Five charged spinless bosons on a sphere around a monopole

Five charged spinless bosons move on a continuous sphere of radius R = 0.5 bohr, pierced evenly by two flux quanta (all Landau levels, no Zeeman term). In units of R and ħ²/mR², and with kinetic momenta π, H = Σ½πᵢ² + ΣV over ten pairs, with V = 0.5/r along the chord r. E is the lowest level with L = 1.

Bounds are rounded outwards (lower ones down, upper ones up); a tiny safety margin can shift even round values. Gaps come from the printed numbers.

Shells l = 1, 2, 3, 4, … have energies 0.5, 2.5, 5.5, 9.5, … This symmetry first occurs in the configuration (1)⁵, and has 1, 1, 4, 2, 2, 5, 3, … multiplets at kinetic energies 2.5, 4.5, 6.5, 7.5, 8.5, 9.5, 10.5, … So r ≤ 2 gives E ≥ 2.5 + 10 × 0.25 = 5.

In Legendre polynomials 1/r = ΣPₖ and r = 4/3 − (4/5)P₁ − (4/21)P₂ − (4/45)P₃ − … By exchange symmetry and angular momentum J, that state and the first of some other symmetries have these numbers of pairs.
pair | J | ⟨1/r⟩ = ⟨P₀⟩ + ⟨P₁⟩ + … | ⟨r⟩ | L = 1 | L = 3 | L = 5 | L = 0
(1)², symmetric | 0 | 1 − 1/2 + 1/10 = 3/5 | 12/7 | 14/3 | 3 | 0 | 7/3
(1)², symmetric | 2 | 1 + 1/4 + 1/100 = 63/50 | 198/175 | 16/3 | 7 | 10 | 11/3
(1)(2), symmetric | 1 | 1 − 1/5 − 1/5 + 3/35 = 24/35 | 32/21 | 0 | 0 | 0 | 14/5
(1)(2), symmetric | 3 | 1 + 7/15 + 3/35 + 1/245 = 1144/735 | 416/441 | 0 | 0 | 0 | 6/5
For L = 1, first order is 2.5 + 0.5 × (2.8000 + 6.7200), so E ≤ 7.261. Bazley's V ≥ Π(ΠV⁻¹Π)⁻¹Π, with Π projecting on this configuration, puts 1/⟨r⟩ for ⟨1/r⟩, giving 2.5 + 0.5 × (2.7222 + 4.7138) ≈ 6.218, but the untouched levels start at 4.5, so only that much is proved.

Projecting V + c on all products under a kinetic cut leaves the others above cut − 10c. For example 1/(V + 1.3) ≈ 0.577 − 0.113P₁ − 0.0762P₂ − 0.0554P₃ − … Against Rayleigh–Ritz there, relative to the Coulomb shift 4.58:
cut | multiplets | c | lower | upper | gap | time
6.5 | 2 | 0 | 6.454 | 7.214 | 17% | 20 ms
9.5 | 10 | 0.2 | 6.696 | 7.128 | 9.4% | 60 ms
12.5 | 28 | 0.5 | 6.795 | 7.098 | 6.6% | 0.15 s
16.5 | 60 | 0.9 | 6.858 | 7.083 | 4.9% | 0.37 s
20.5 | 121 | 1.3 | 6.894 | 7.075 | 4.0% | 1.5 s
At the last cut c = 0 would give 6.817. Altogether 6.894 ≤ E ≤ 7.075. In the trial state's main configurations, the projected (and trial) state has weight 0.973 (0.960) in (1)⁵, 0.013 (0.017) in (1)⁴(2), 0.009 (0.013) in (1)³(2)², 0.002 (0.004) in (1)³(2)(3) and 0.002 (0.004) in (1)⁴(3), and its pairs average P₁ ≈ −0.125 (−0.128), P₂ ≈ 0.029 (0.022) and P₃ ≈ −0.007 (−0.010).

The same method encloses those other symmetries' lowest levels.
symmetry | first in | first order | lowest level | against E
L = 3 | (1)⁵ | 2.5 + 0.5 × (1.8000 + 8.8200) ≈ 7.810 | [7.20, 7.42] | 0.125 to 0.526 above
L = 5 | (1)⁵ | 2.5 + 0.5 × (12.6000) ≈ 8.800 | [7.82, 8.06] | 0.745 to 1.166 above
L = 0 | (1)⁴(2) | 4.5 + 0.5 × (1.4000 + 4.6200 + 1.9200 + 1.8678) ≈ 9.404 | [9.00, 9.25] | 1.925 to 2.356 above